The spin of five strongly repelling electrons on a seven-site cluster with 10 bonds

The seven sites have one orbital each, and the 10 bonds are 1–2–3–4–5, 6–7, 1–3, 1–5, 2–5, 4–6 and 4–7. The Hamiltonian is H = −t Σ hᵢⱼ + U Σ nᵢ↑nᵢ↓, where hᵢⱼ = Σσ (c†ᵢσ cⱼσ + h.c.) hops along a bond. Here t = −1, so energies are in units of |t|.

This finite Hubbard model holds five electrons, and E(S) is its lowest energy with total spin S. Which spin does the ground state have at large U, and from which U on can that be proved?

Each U that suffices for the proof is rounded up, as are bounds marked ≤, and any U up to which a trial state wins is rounded down. Ratios and percentages come from the printed numbers.

The one-electron levels are −2.3429, −1 (twice), −0.4707, 0, 1.8136 and 3. The fully polarized state fills the lowest five, for an energy of −4.8136 at any U. Let T be the hopping, P project on states with no doubly occupied site, and Q = 1 − P. At U = ∞ only PTP is left.

S | multiplets in P | in Q | lowest of T | lowest of PTP
1/2 | 105 | 385 | −7.6858 | −4.7329
3/2 | 84 | 140 | −7.1565 | −4.7662
5/2 | 21 | 0 | −4.8136 | −4.8136

The sextet wins at U = ∞, and since that state feels no repulsion, its energy E* ≈ −4.8136 is an upper bound at every U. For another spin, let γ be the height of PTP above E*, and κ the depth of T below E*, so that Q(H − E*)Q ≥ U − κ. With B = QTP, the Schur complement shows that this spin lies above E* once U > κ + ‖B(PTP − E*)⁻¹B†‖, and more crudely once U > κ + ‖B‖²/γ. For S = 3/2 the crude value is about 2.3429 + 14.18/0.0474. Keeping all of QHQ gives the exact U at which the spin passes E*. Each value is rounded up and verified (0.2 s in all), and covers every larger U.

S | κ | γ | ‖B‖² | U that suffices: crude | with the resolvent | with all of QHQ
1/2 | 2.8722 | 0.0807 | 21.51 | 270 | 48 | 42.9
3/2 | 2.3429 | 0.0474 | 14.18 | 302 | 57.7 | 53.7

So the ground state is a sextet for every U ≥ 53.7. The crude test asks for 5.6 times that, and the resolvent for 1.07 times. Trial states show where full polarization fails. Moving the top electron to the lowest orbital with its spin reversed gains 2.3429, and costs U times the double occupancy Σ⟨nᵢ↑⟩⟨nᵢ↓⟩ = 2×0.704×0.084 + 2×0.299×0.234 + 0.636×0.308 + 2×0.679×0.028 ≈ 0.492. A Gutzwiller factor g on the doubly occupied amplitudes trades one for the other.

g | ⟨T⟩ − E* ≤ | double occupancy ≤ | beats E* for U <
1 | −2.3429 | 0.49179 | 4.76
0.7 | −2.1681 | 0.32166 | 6.74
0.5 | −1.7666 | 0.19480 | 9.06
0.3 | −1.0524 | 0.08012 | 13.13
0.2 | −0.5789 | 0.03727 | 15.53
0.1 | −0.0461 | 0.00959 | 4.80
0.05 | 0.2347 | 0.00242 | never

The best state with one reversed spin beats E* up to U = 53.6. The threshold for full polarization therefore lies between 53.6 and 53.7. The table's best Gutzwiller state gets to 29% of the latter. Uncertified values of E(S) − E*, for the spins that depend on U, are:

U | S = 1/2 | S = 3/2
2 | −1.578 | −1.552
5 | −0.761 | −0.912
10 | −0.367 | −0.475
20 | −0.125 | −0.194
50 | 0.011 | −0.009
100 | 0.046 | 0.027
200 | 0.063 | 0.037

Other electron numbers N < 7 go the same way. Near ties at U = ∞ are left undecided.

N | E* | other S | κ | γ | ‖B‖² | U with the resolvent | with all of QHQ
2 | −3.5895 (S = 0) | 1 | −0.2466 | 0.2466 | 0.00 | 0 | 0
3 | −4.5322 (S = 1/2) | 3/2 | −0.1893 | 0.1893 | 0.00 | 0 | 0
4 | −5.2802 (S = 0) | 1 | 1.4056 | 0.0724 | 14.26 | 59.1 | 54.6
4 | the same | 2 | −0.4666 | 0.4666 | 0.00 | 0 | 0
6 | −3.000 (S = 1, 2 or 3, within 0.01) | – | – | – | – | – | –